Barta's bound for the XY model on a 19-site fragment of the honeycomb lattice

For 19 spins 1/2, H = Σ (SᵢˣSⱼˣ + SᵢʸSⱼʸ) over 21 bonds: 1–2, 2–4, 3–4, 3–6, 4–7, 5–6, 5–9, 6–10, 7–11, 8–9, 8–12, 9–13, 10–11, 10–14, 11–15, 13–14, 14–16, 15–17, 16–17, 17–18, 18–19. Bound the lowest energy E with total Sᶻ = 1/2, and the step from E to the lowest energy with Sᶻ = 3/2.

Bounds are rounded outwards (lower ones down, upper ones up) unless marked “about”, and the stars' minima are rounded down. Errors and the step's range come from the printed bounds.

Rotating the sublattice {1,4,6,9,11,12,14,17,19} by π about z (Marshall) makes every exchange element −1/2, so E ≥ min Hψ/ψ for any ψ > 0 on the 92,378 configurations with 9 spins down. If a counts antiparallel bonds, ψ = 1 has Hψ/ψ = −0.5a. As a is at most 21 and averages 21×2×9×10/(19×18) = 210/19, −10.5 ≤ E ≤ −5.526.

Take ψ = tᵃ with t = 1.19. Exchanging an antiparallel bond's spins adds −½t^(the change in a) to the diagonal energy. The worst configuration at each a:
a | configurations | down spins of the worst | Hψ/ψ
21 | 1 | {1,4,6,9,11,12,14,17,19} | −½(3t⁻¹ + 15t⁻³ + 3t⁻⁴) ≥ −6.460
20 | 3 | {1,4,6,9,11,12,14,17,18} | −½(t + 4t⁻¹ + 12t⁻³ + 3t⁻⁴) ≥ −6.585
19 | 21 | {1,4,6,8,9,11,14,17,18} | −½(2t + 5t⁻¹ + 9t⁻³ + 3t⁻⁴) ≥ −6.710
18 | 128 | {2,3,5,7,8,10,14,15,18} | −½(2t + 7t⁻¹ + 2t⁻² + 7t⁻³) ≥ −6.915
17 | 435 | {2,3,7,8,9,10,14,15,18} | −½(3t + 1 + 7t⁻¹ + t⁻² + 5t⁻³) ≥ −7.063
16 | 1395 | {2,4,6,8,9,10,15,16,18} | −½(4t + 2 + 7t⁻¹ + 3t⁻³) ≥ −7.212
15 | 3654 | {1,3,4,8,9,10,14,15,18} | −½(5t + 2 + 8t⁻¹) ≥ −7.337
14 | 7014 | {2,4,6,8,9,10,11,17,18} | −½(t⁴ + 5t + 8t⁻¹) ≥ −7.340
13 | 11,289 | {2,4,5,8,9,10,11,17,18} | −½(t³ + t² + 6t + 1 + 4t⁻¹) ≥ −7.302
12 | 15,157 | {1,3,6,8,9,10,11,17,18} | −½(t⁴ + t³ + 7t + 3t⁻¹) ≥ −7.271
11 | 15,960 | {1,3,6,10,12,13,14,15,18} | −½(4t³ + t² + 2t + 4t⁻¹) ≥ −6.950
10 | 14,388 | {1,5,6,7,10,11,12,17,18} | −½(t⁴ + 3t³ + 5t + t⁻¹) ≥ −6.926
9 | 11,163 | {2,3,4,8,9,13,15,17,18} | −½(6t³ + 3t) ≥ −6.841
8 | 6765 | {1,3,5,6,8,9,15,16,17} | −½(t⁴ + 5t³ + 2t) ≥ −6.406
7 | 3342 | {1,2,5,6,8,9,10,11,15} | −½(t⁴ + 5t³ + t) ≥ −5.811
6 | 1216 | {1,2,4,5,7,9,11,13,15} | −½(t⁴ + 5t³) ≥ −5.216
5 | 378 | {3,4,6,7,8,10,11,12,15} | −½(t⁴ + 4t³) ≥ −4.373
4 | 60 | {1…7,9,13} | −½(t⁴ + 3t³) ≥ −3.531
3 | 9 | {1…7,10,11} | −½(t⁴ + 2t³) ≥ −2.688
So E ≥ −7.340. Raising t worsens the row a = 14, and lowering it a = 15. Numerically, those values of a hold 21% and 19% of the true state's weight.

For comparison, a star of d bonds with Sᶻ = m has its lowest level at −Δ/4 − ½√((d+1)²/4 + (Δ² − 1)m²) if |m| ≤ (d − 1)/2, where Δ = 0 is the zz coupling. Its polarized states, at Δd/4, lie higher. H is the sum of the stars of 2 and 3 bonds around {2,3,5,7,8,10,13,15,16,18}, with the minima −½√(1.5² − 1×0.5²) and −4/4, so E ≥ −9×0.708 − 1 = −7.372.

The eigenvector certifies −6.45665 ≤ E ≤ −6.45664. Barta's and Rayleigh's bounds, each optimized, with parameters counted after symmetry and errors relative to that upper end:
  tᵃ (1 parameter, 0.1 s): −7.337 (14%) and −6.170 (4.4%)
  a factor per bond and site (10 parameters, 0.3 s): −7.122 (10%) and −6.303 (2.4%)
  + pairs at distance 2 (17 parameters, 0.6 s): −6.800 (5.3%) and −6.404 (0.82%)
  + all pairs (36 parameters, 1 s): −6.591 (2.1%) and −6.4521 (0.070%)
Rayleigh's best t is about 1.279, and at its unrounded value Barta's bound is about −8.2.

With 8 spins down, such functions give [−6.43, −6.2684]. So by them alone the step lies between −6.43 + 6.4521 = 0.0221 and −6.2684 + 6.591 = 0.3226. That sector's eigenvector certifies [−6.27450, −6.27449], and the two eigenvectors narrow the difference to [0.18214, 0.18216].